Testing second-order perturbation theory for a quartic single well

(a) A particle on the line has H = −d²/dx² + V with V = x⁴/3 + 2x³/5 + x² (ħ²/2m = 1). E₀ is its lowest energy. Let C be the energy through second order in P = x⁴/3 + 2x³/5. First order is too high and the second-order term is negative, which suggests E₀ ≥ C. Prove or refute this.
(b) As in (a), with V = x⁴/2 + 2x³/5 + x² and P = x⁴/2 + 2x³/5.
(c) As in (a), with V = x⁴ + 2x³/5 + x² and P = x⁴ + 2x³/5.

Bounds are rounded outwards (lower ones down, upper ones up), and in the proof C is rounded towards E₀. Gaps and percentages come from the rounded numbers as printed.

(a) Without P the state is φ = e^(−x²/2), at energy 1. Averaging over the normalized φ², x is Gaussian with mean 0 and variance 1/2, so ⟨x⟩ = 0, ⟨x²⟩ = 1/2, ⟨x³⟩ = 0, ⟨x⁴⟩ = 3/4, ⟨x⁵⟩ = 0, ⟨x⁶⟩ = 15/8, ⟨x⁷⟩ = 0 and ⟨x⁸⟩ = 105/16. Then the first order is ⟨x⁴/3 + 2x³/5⟩ = 1/4. The correction gφ solves −g″ + 2xg′ = −x⁴/3 − 2x³/5 + 1/4, and matching powers gives g = −x⁴/24 − x³/15 − x²/8 − x/5. The second order is
  ⟨g(P − 1/4)⟩ = ⟨−x⁸/72 − 7x⁷/180 − 41x⁶/600 − 7x⁵/60 − 167x⁴/2400 + x³/60 + x²/32 + x/20⟩ = −35/384 − 41/320 − 167/3200 + 1/64 = −307/1200
so C = 1 + 1/4 − 307/1200 = 1193/1200 < 0.995.

For real W(x), integrating ‖ψ′ + Wψ‖² by parts gives H = A†A + U, with A = d/dx + W and U = V + W′ − W². As A†A ≥ 0, E₀ ≥ inf U, and a number lies under U if the difference can be written with no negative term. With W = bx + a, U = x⁴/3 + 2x³/5 + (1 − b²)x² − 2abx + b − a², and inf U is largest near a = 0.0788 and b = 1.08. For W = 13x/12 + 1/12,
  W′ = 13/12 and W² = 169x²/144 + 13x/72 + 1/144
  U = x⁴/3 + 2x³/5 − 25x²/144 − 13x/72 + 155/144
  U − 201/200 = (1/3)(x² + 3x/5 − 9/20)² + (23/3600)(x − 1/23)² + 107/27600 ≥ 0
so E₀ ≥ 201/200 = 1.005. That exceeds C, so the claim is true here.

Upper bound. The mean energy of any trial state is at least E₀. Take ψ = φ = e^(−2(x + 1/6)²/3), so that ψ′/φ = −4x/3 − 2/9. Averaging over the normalized φ², x is Gaussian with mean −1/6 and variance 3/8, so ⟨x⟩ = −1/6, ⟨x²⟩ = 29/72, ⟨x³⟩ = −83/432 and ⟨x⁴⟩ = 2515/5184. Then
  kinetic = ⟨16x²/9 + 16x/27 + 4/81⟩ = 58/81 − 8/81 + 4/81 = 2/3
  potential = ⟨x⁴/3 + 2x³/5 + x²⟩ = 2515/15552 − 83/1080 + 29/72 = 37919/77760
and E₀ ≤ 2/3 + 37919/77760 = 89759/77760 < 1.155.

So 1.005 ≤ E₀ ≤ 1.155, a gap of 13% of the zero-point energy. Numerically (uncertified) E₀ ≈ 1.1452. On the same scale the lower bound misses it by 12%, and the upper by 0.86%. C ≈ 0.9942 lies below the numerical E₀ by 13% of that scale.

(b) Without P the state is φ = e^(−x²/2), at energy 1. Averaging over the normalized φ², x is Gaussian with mean 0 and variance 1/2, so ⟨x⟩ = 0, ⟨x²⟩ = 1/2, ⟨x³⟩ = 0, ⟨x⁴⟩ = 3/4, ⟨x⁵⟩ = 0, ⟨x⁶⟩ = 15/8, ⟨x⁷⟩ = 0 and ⟨x⁸⟩ = 105/16. Then the first order is ⟨x⁴/2 + 2x³/5⟩ = 3/8. The correction gφ solves −g″ + 2xg′ = −x⁴/2 − 2x³/5 + 3/8, and matching powers gives g = −x⁴/16 − x³/15 − 3x²/16 − x/5. The second order is
  ⟨g(P − 3/8)⟩ = ⟨−x⁸/32 − 7x⁷/120 − 289x⁶/2400 − 7x⁵/40 − 181x⁴/3200 + x³/40 + 9x²/128 + 3x/40⟩ = −105/512 − 289/1280 − 543/12800 + 9/256 = −701/1600
so C = 1 + 3/8 − 701/1600 = 1499/1600 < 0.937.

With W = ax, U = x⁴/2 + 2x³/5 + (1 − a²)x² + a, and inf U is largest near a = 1.03. For W = x,
  W′ = 1 and W² = x²
  U = x⁴/2 + 2x³/5 + 1
  U − 39/40 = x⁴/2 + 2x³/5 + 1/40 = (1/2)(x² + 2x/5 − 1/10)² + (1/50)(x + 1)² ≥ 0
so E₀ ≥ 39/40 = 0.975. That exceeds C, so the claim is true here.

Upper bound. Take ψ = φ = e^(−2(x + 1/8)²/3), so that ψ′/φ = −4x/3 − 1/6. Averaging over the normalized φ², x is Gaussian with mean −1/8 and variance 3/8, so ⟨x⟩ = −1/8, ⟨x²⟩ = 25/64, ⟨x³⟩ = −73/512 and ⟨x⁴⟩ = 1873/4096. Then
  kinetic = ⟨16x²/9 + 4x/9 + 1/36⟩ = 25/36 − 1/18 + 1/36 = 2/3
  potential = ⟨x⁴/2 + 2x³/5 + x²⟩ = 1873/8192 − 73/1280 + 25/64 = 23029/40960
and E₀ ≤ 2/3 + 23029/40960 < 1.229.

So 0.975 ≤ E₀ ≤ 1.229, a gap of 21% of the zero-point energy. Numerically (uncertified) E₀ ≈ 1.2184. On the same scale the lower bound misses it by 20%, and the upper by 0.87%. C ≈ 0.9369 lies below the numerical E₀ by 23% of that scale.

(c) Without P the state is φ = e^(−x²/2), at energy 1. Averaging over the normalized φ², x is Gaussian with mean 0 and variance 1/2, so ⟨x⟩ = 0, ⟨x²⟩ = 1/2, ⟨x³⟩ = 0, ⟨x⁴⟩ = 3/4, ⟨x⁵⟩ = 0, ⟨x⁶⟩ = 15/8, ⟨x⁷⟩ = 0 and ⟨x⁸⟩ = 105/16. Then the first order is ⟨x⁴ + 2x³/5⟩ = 3/4. The correction gφ solves −g″ + 2xg′ = −x⁴ − 2x³/5 + 3/4, and matching powers gives g = −x⁴/8 − x³/15 − 3x²/8 − x/5. The second order is
  ⟨g(P − 3/4)⟩ = ⟨−x⁸/8 − 7x⁷/60 − 241x⁶/600 − 7x⁵/20 + 11x⁴/800 + x³/20 + 9x²/32 + 3x/20⟩ = −105/128 − 241/320 + 33/3200 + 9/64 = −569/400
so C = 1 + 3/4 − 569/400 = 131/400 < 0.328.

With W = ax, U = x⁴ + 2x³/5 + (1 − a²)x² + a, and inf U is largest near a = 1.20. For W = x,
  W′ = 1 and W² = x²
  U = x⁴ + 2x³/5 + 1
  U − 403/405 = x⁴ + 2x³/5 + 2/405 = (x + 1/3)²[(x − 2/15)² + 2/75] + x²/45 ≥ 0
so E₀ ≥ 403/405 > 0.995. That exceeds C, so the claim is true here.

Upper bound. Take ψ = φ = e^(−5(x + 1/10)²/6), so that ψ′/φ = −5x/3 − 1/6. Averaging over the normalized φ², x is Gaussian with mean −1/10 and variance 3/10, so ⟨x⟩ = −1/10, ⟨x²⟩ = 31/100, ⟨x³⟩ = −91/1000 and ⟨x⁴⟩ = 2881/10000. Then
  kinetic = ⟨25x²/9 + 5x/9 + 1/36⟩ = 31/36 − 1/18 + 1/36 = 5/6
  potential = ⟨x⁴ + 2x³/5 + x²⟩ = 2881/10000 − 91/2500 + 31/100 = 5617/10000
and E₀ ≤ 5/6 + 5617/10000 = 41851/30000 < 1.396.

So 0.995 ≤ E₀ ≤ 1.396, a gap of 29% of the zero-point energy. Numerically (uncertified) E₀ ≈ 1.3801. On the same scale the lower bound misses it by 28%, and the upper by 1.2%. C = 0.3275 lies below the numerical E₀ by 76% of that scale.